Bose–Bose mixture on the stacked triangular lattice at filling 3/4 + 1/4

Each site of the infinite stacked triangular lattice (triangular layers directly above one another) holds any number of bosons a and b, with n = n_a + n_b. A site has 6 in-plane bonds and 2 interlayer bonds.
H = −Σ_in-plane K_ij − 3 Σ_interlayer K_ij + Σ u_i, with K_ij = a_i†a_j + b_i†b_j + h.c. and u = 30n_a(n_a − 1) + 60n_b(n_b − 1) − 30n_a n_b.
Bound e, the lowest energy per site at mean density ⟨n_a⟩ = 3/4 and ⟨n_b⟩ = 1/4.

Bounds and percentage ranges are rounded outwards (lower ends down, upper ends up). Gaps and other percentages come from the printed numbers.

Anderson's bound writes H as a sum of overlapping cluster Hamiltonians h, each at least its lowest level. A chemical potential handles the density: replacing u by v = u + 8.3n_a + 31.3n_b shifts e by 14.05. Each h conserves N = Σ n, so small N can be diagonalized (levels at or near the minimum are rounded down, to certified floors). For the tail of large N, h is bounded by a sum of one-site floors, since ±K_ij ≤ n_i + n_j, and minimizing over the composition gives u ≥ (105/8)n² − 30n_a − 60n_b. Of the coefficients of n_a and n_b, the lower is used for n.
An in-plane bond has h = −K₁₂ + (1/12)(v₁ + v₂). On |ab, a⟩, |a², b⟩, |a²b, 0⟩ (symmetrized) it is [59/120, −√2, −√2; −√2, 1079/120, −1; −√2, −1, 479/120]. For N = 0…6 the lowest levels, with their (N_a, N_b), are 0, −0.3084 (1, 0), −0.3085 (1, 1), −0.3086 (2, 1), 0.507 (2, 2), 2.143 (3, 2), 5.775 (4, 2). For whole n the floor is 1.09375n² − (407/120)n ≥ 5n − 241/15 on each end, so h ≥ 5N − 482/15, which is at least 2.8666 from N = 7 on.
An interlayer bond has 3 times the h of an in-plane bond.
So e ≥ −14.05 + 3 × (−0.3086) − 0.9258 ≥ −15.902.

Trial states bound e from above. The best Gutzwiller product of one-site states that was found has probabilities P(0), P(1), … ≈ 0.263, 0.494, 0.225, 0.018, <0.001, … with |⟨a⟩| = 0.62 and |⟨b⟩| = 0.42. From its unrounded amplitudes, on-site energy −5.479 and hopping −6.759 give e ≤ −12.238. Products of clusters of 2 sites, holding 1/2 of the interlayer bonds, give −12.355. Those of 3 sites, holding 2/3 of the interlayer bonds, give −12.398.

In the table, a cluster's bonds first have equal weights within a class, each with its share of its ends. Then each u, n_a, n_b and bond gets its own weight. The chemical potential is optimized for every entry. Sectors up to the listed N (lower for a row's smaller clusters) are certified one by one, on symmetric states, which hold the lowest level by Perron–Frobenius. Gaps from the reweighted bounds to −12.398 are relative to T = 6.88, the size of the hopping energy in the cluster product.
clusters | sites | N ≤ | states in the largest sector | e ≥ (equal) | e ≥ (reweighted) | gap | seconds
bonds | 2, 2 | 18 | 50 | −15.901 | −15.901 | 51% | 1
pairs of adjacent bonds of one class | 3, 3 | 11 | 300 | −14.512 | −14.507 | 31% | 2
triangles + interlayer bonds | 3, 2 | 11 | 104 | −15.274 | −15.123 | 40% | 0.4
two triangles on one bond + interlayer bonds | 4, 2 | 14 | 3800 | −15.218 | −15.052 | 39% | 7

For the pairs of adjacent bonds of one class, leaving the weights of n or of u unoptimized gives −14.512 or −14.512. With all weights free, also making equivalent sites agree on every P(n) up to n = 4 gives −14.505. Thus −14.505 ≤ e ≤ −12.398, and the Gutzwiller bound is too high by 2.3% to 33% of T.

With the hopping scaled by s, using reweighted pairs of adjacent bonds of one class:
s | e ≥ | Gutzwiller e ≤
1/4 | −8.776 | −8.337
1/2 | −10.423 | −9.382
3/4 | −12.356 | −10.676
5/4 | −16.822 | −14.043
3/2 | −19.263 | −16.048
2 | −24.409 | −20.490
As e is concave in s, the true hopping energy at s = 1 is at least (−24.409 + 12.398)/1 = −12.011 and at most (−12.398 + 8.776)/0.75 < −4.829.